The Hartree–Fock weight in carbonyl fluoride, from energy moments

Carbonyl fluoride, F₂CO, is planar (yz), with C–O in that order along the twofold axis z. It has C–F = 1.32 Å, C–O = 1.17 Å and ∠FCO = 126°. Ĥ is the Coulomb Hamiltonian of 24 electrons (8 more are frozen) in 14 orbitals: 4a₁² 2b₂² 5a₁² 6a₁² 3b₂² 1b₁² 7a₁² 1a₂² 8a₁² 4b₂² 2b₁² 5b₂² of Hartree–Fock (RHF) in cc-pVDZ, and the lowest 2 of the 4 virtual combinations closest to the STO-3G space. Its rounded integrals define a finite-basis problem, not the continuum one. Energies are in mEh, with totals counted from E(RHF) = −311.633 Eh. The Fock levels are 4a₁ −1756 (77% on F), 2b₂ −1681 (87% on F), 5a₁ −1481 (63% on O), 6a₁ −950 (73% on F), 3b₂ −857 (70% on F), 1b₁ −808 (71% on F), 7a₁ −798 (60% on F), 1a₂ −718 (100% on F), 8a₁ −700 (55% on O), 4b₂ −695 (99% on F), 2b₁ −573 (65% on O), 5b₂ −553 (82% on O), 3b₁ 213 (61% on C) and 9a₁ 426 (57% on C). Percentages are uncertified weights of orbitals on sets of like atoms and, below, of vectors in excitations i → a of the RHF determinant (only the largest are listed).

ψ is the lowest of 861 ¹A₁ states (in C₂v), with energy E₀. Bound w = |⟨Φ|ψ⟩|², for the RHF determinant Φ, from its Lanczos coefficients a_k (diagonal) and b_k, which encode its energy moments, and a sharp floor under the second level. Bounds are rounded outwards. Widths are taken from the printed bounds; other table entries, intermediate steps and diagnostics use unrounded values.

As exceptions, (V/D)², the share of the variance and the share of the slack come from the printed numbers.

The second ¹A₁ level (83% 2b₁ → 3b₁), rounded down, is β = 435. A verified Cholesky factorization of Ĥ − β plus a rank-one term proves that only ψ lies below it (this step needs the whole matrix, and is not timed below). So w is Φ's whole weight below 435. These are the heaviest excitations in ψ, each with the norm V and mean energy D of its part of ĤΦ, and the first-order weight (V/D)² (all uncertified):
excitation | coupling V | energy D | (V/D)² | weight in ψ
2b₁² → 3b₁² | 131 | 962 | 0.019 | 0.017
1b₁ 2b₁ → 3b₁² | 55 | 1194 | 0.0021 | 0.0026
6a₁ 1b₁ → 3b₁ 9a₁ | 95 | 1836 | 0.0027 | 0.0022
8a₁ 2b₁ → 3b₁ 9a₁ | 58 | 1428 | 0.0016 | 0.0014
6a₁² → 9a₁² | 85 | 2015 | 0.0018 | 0.0013

Their V² make up 42% of the variance, b₁² = 306.98². With a₁ = 0, Cantelli's inequality gives w ≥ 435²/(435² + 306.98²) ≈ 0.667. Next, a₂ = 2091.78, so the Ritz values are 1045.89 ∓ √(1045.89² + 306.98²) = −44.12 and 2135.90. As E₀ is below the first, averaging (Ĥ − 2135.90)² in Φ gives w ≤ (306.98² + 2135.90²)/2180.02² ≈ 0.980 (Gauss). For the other side, the pivots of the Lanczos matrix minus β start from d₁ = −435, with d₂ = 2091.78 − 435 + 306.98²/435 = 1873.4. Closing the chain with a* = β + b₂²/d₂ = 435 + 967.35²/1873.4 = 934.5 makes β an eigenvalue, with the levels −75.9, 435 and 2667.2 (Gauss–Radau) and the lowest eigenvector (1, −0.2473, 0.2367). No spectrum with these moments has less weight below β (Chebyshev–Markov–Stieltjes), so w ≥ 1/(1 + 0.2473² + 0.2367²) ≈ 0.895.

Repeating this for 10 steps (6 ms to find a_k and b_k), the lowest levels also enclose E₀ (Lehmann, Ritz). The last column uses the uncertified w = 0.96090:
k | a_k | b_k | d_k | a* | E₀ ≥ | E₀ ≤ | w ≥ | w ≤ | width/(1 − w)
1 | 0 | 307 | −435 | 218 | −216.7 | 0 | 0.667 | 1 | 8.5
2 | 2092 | 967 | 1873 | 934 | −76.0 | −44.1 | 0.895 | 0.980 | 2.2
3 | 2834 | 1380 | 1900 | 1437 | −59.9 | −51.7 | 0.940 | 0.970 | 0.77
4 | 3732 | 1884 | 2295 | 1982 | −56.4 | −53.7 | 0.953 | 0.965 | 0.31
5 | 4407 | 1875 | 2425 | 1884 | −55.31 | −54.44 | 0.9582 | 0.9628 | 0.12
6 | 4518 | 2010 | 2634 | 1969 | −54.95 | −54.66 | 0.9601 | 0.9619 | 0.046
7 | 3478 | 1700 | 1509 | 2351 | −54.87 | −54.76 | 0.96063 | 0.96137 | 0.019
8 | 3940 | 1826 | 1589 | 2533 | −54.848 | −54.808 | 0.96077 | 0.96109 | 0.0082
9 | 4298 | 1587 | 1765 | 1862 | −54.839 | −54.825 | 0.96085 | 0.96097 | 0.0031
10 | 3661 | 1796 | 1799 | 2229 | −54.8350 | −54.8305 | 0.960880 | 0.960925 | 0.0012

At k = 3, 70% of the slack is in the lower bound, whose spectrum puts 0.040 at 435. The true second level has 0.0024, and the heaviest excited levels have 0.0024 at 436 (83% 2b₁ → 3b₁), 0.0042 at 607 (81% 1b₁ → 3b₁) and 0.0094 at 1044 (45% 1b₁ 2b₁ → 3b₁²), uncertified. Lowering β to 190 or 43 would leave w ≥ 0.878 or 0.608. Knowing E₀ = −54.83 would give Eckart's w ≥ 435/489.83 ≈ 0.888, and Gordon's w ≤ 1/(1 + (54.83/306.98)²) ≈ 0.970, and then [0.949, 0.964] at k = 2, [0.9580, 0.9618] at k = 3 and [0.9600, 0.9613] at k = 4.

Varying C–O, with new orbitals each time:
C–O | b₁ | a₂ | b₂ | β | w ≥ (Cantelli) | w at k = 2 | w later | heaviest excitation
1.00 Å | 304 | 2210 | 916 | 576 | 0.781 | [0.935, 0.983] | [0.9686, 0.9730] at k = 4 | 0.71% 2b₁² → 3b₁²
1.17 Å | 307 | 2092 | 967 | 435 | 0.667 | [0.895, 0.980] | [0.9582, 0.9628] at k = 5 | 1.7% 2b₁² → 3b₁²
1.40 Å | 315 | 1895 | 953 | 250 | 0.386 | [0.766, 0.975] | [0.9370, 0.9397] at k = 8 | 2.3% 2b₁² → 3b₁²
1.60 Å | 304 | 1610 | 861 | 127 | 0.148 | [0.553, 0.968] | [0.8691, 0.8713] at k = 10 | 4.5% 2b₁ → 3b₁
1.90 Å | 243 | 1480 | 711 | 28 | 0.013 | [0.242, 0.975] | [0.6931, 0.6970] at k = 14 | 14% 8a₁ 2b₁ → 3b₁ 9a₁

So w falls at each step from 1.00 Å to 1.90 Å.